Local energies of the spin-(1, ½) XYZ comb with single-ion anisotropy

Each cell n ∈ ℤ has spins aₙ and bₙ of lengths 1 and ½ (ħ = 1), and

H = Σₙ [aˣₙaˣₙ₊₁ + 0.75 aʸₙaʸₙ₊₁ − 0.5 aᶻₙaᶻₙ₊₁ − 2 aˣₙbˣₙ − 1.5 aʸₙbʸₙ + aᶻₙbᶻₙ + 0.5 (aᶻₙ)²].

Bound the ground-state energy per cell, e, by Barta's inequality with Jastrow functions.

Bounds are rounded outwards (lower ones down, upper ones and ⟨H⟩ up), but values after ≈ are rounded to the nearest. Gaps come from the printed bounds.

Turning a₁, b₁, a₃, b₃, … by π about z leaves no positive off-diagonal element. The ground state is then nonnegative, so for any ψ > 0, e is an average of the local energy Hψ/ψ per cell over configurations, and at least its minimum. For spins of length s and z component m, put ψ = φ Π √binomial(2s, s + m). A step from m to m ± 1 then contributes s ∓ m in place of a square root. A pattern lists the sites in the order a₁, b₁, a₂, … and repeats. In patterns, +, 0 and − are m = 1, 0 and −1.

For φ = 1 the local energy is 0 on +↑, −2.5 on +↓, −2 on 0↑, −1.25 on +↑+↓, −2.375 on +↓0↑ and −3 on +↓−↑, and a search of all patterns finds nothing lower than −3.

For φ = Πₙ u^((aᶻₙ)²), lowering aᶻₙ and lowering aᶻₙ₊₁ multiplies φ by u^(−2aᶻₙ − 2aᶻₙ₊₁ + 2); lowering aᶻₙ and raising aᶻₙ₊₁, by u^(−2aᶻₙ + 2aᶻₙ₊₁ + 2); lowering aᶻₙ and lowering bᶻₙ, by u^(−2aᶻₙ + 1); lowering aᶻₙ and raising bᶻₙ, by u^(−2aᶻₙ + 1) (with the values before the move).

pattern | local energy | at u = 9/8
+↑ | 0.5 − 0.25(u⁻² + u⁻¹) | 0.0802
+↓ | −0.5 − 0.25u⁻² − 1.75u⁻¹ | −2.2531
0↑ | −u − u² | −2.3906
+↑+↓ | −0.25u⁻² − u⁻¹ | −1.0864
+↓0↑ | −1 − 0.875u⁻¹ − 0.5u | −2.3403
+↓−↑ | 0.5 − 1.75(u⁻² + u⁻¹) | −2.4383

Each piece of the local energy depends on at most three consecutive spins, so a configuration is a path through overlapping words, and the lowest is a cycle. The table shows a few, including the lowest from a search of them all, the pattern +↓−↑, so e ≥ −395/162 ≈ −2.4383.

A matrix-product state of bond dimension 32 gives e ≤ −2.0151. Each row below optimizes one factor for every product of z components of its type and of even degree. Distances count places in the order above. The factors printed above were simplified, so a row of the same type can do better. A gap is the distance to −2.0151 as a fraction of that bound's depth below the infinite-temperature energy of 1/3.

products | factors | e ≥ | gap | some lowest patterns | ⟨H⟩ in ψ | time
one site | 1 | −2.413 | 17% | 0↑, +↓−↑ | −1.696 | 0.01 s
pairs, distance ≤ 1 | 3 | −2.185 | 7.2% | +↑−↓, +↓−↑, 0↑0↓ | −1.970 | 0.01 s
pairs, distance ≤ 2 | 5 | −2.151 | 5.8% | +↑−↓, +↓+↓−↑−↑, +↓0↓−↑0↑ | −1.980 | 0.03 s
pairs, distance ≤ 3 | 7 | −2.099 | 3.6% | +↓0↓, 0↑0↓, +↑+↑−↓−↓ | −1.998 | 0.07 s
pairs, distance ≤ 4 | 9 | −2.095 | 3.4% | +↓−↑, 0↑0↓, +↑+↑−↓−↓ | −2.002 | 0.5 s
degree ≤ 4, distance ≤ 2 | 9 | −2.141 | 5.4% | 0↑0↓−↑, 0↑0↓0↑−↑, +↓0↓0↑−↑−↑ | −1.988 | 0.07 s
degree ≤ 4, distance ≤ 3 | 19 | −2.072 | 2.4% | 0↑0↓, 0↑0↑−↑, +↓0↓0↓0↑ | −2.0069 | 0.3 s

So local energies and that state give −2.072 ≤ e ≤ −2.0151. The lower bound comes from the optimized factors of the row “degree ≤ 4, distance ≤ 3”, by a separate certificate that is not printed. For comparison, locally translation-invariant density matrices on six spins give e ≥ −2.0247 (0.3 s), a gap of 0.0096, which is 5.9 times narrower than the 0.0569 of local energies. Altogether, with those density matrices, −2.0247 ≤ e ≤ −2.0151.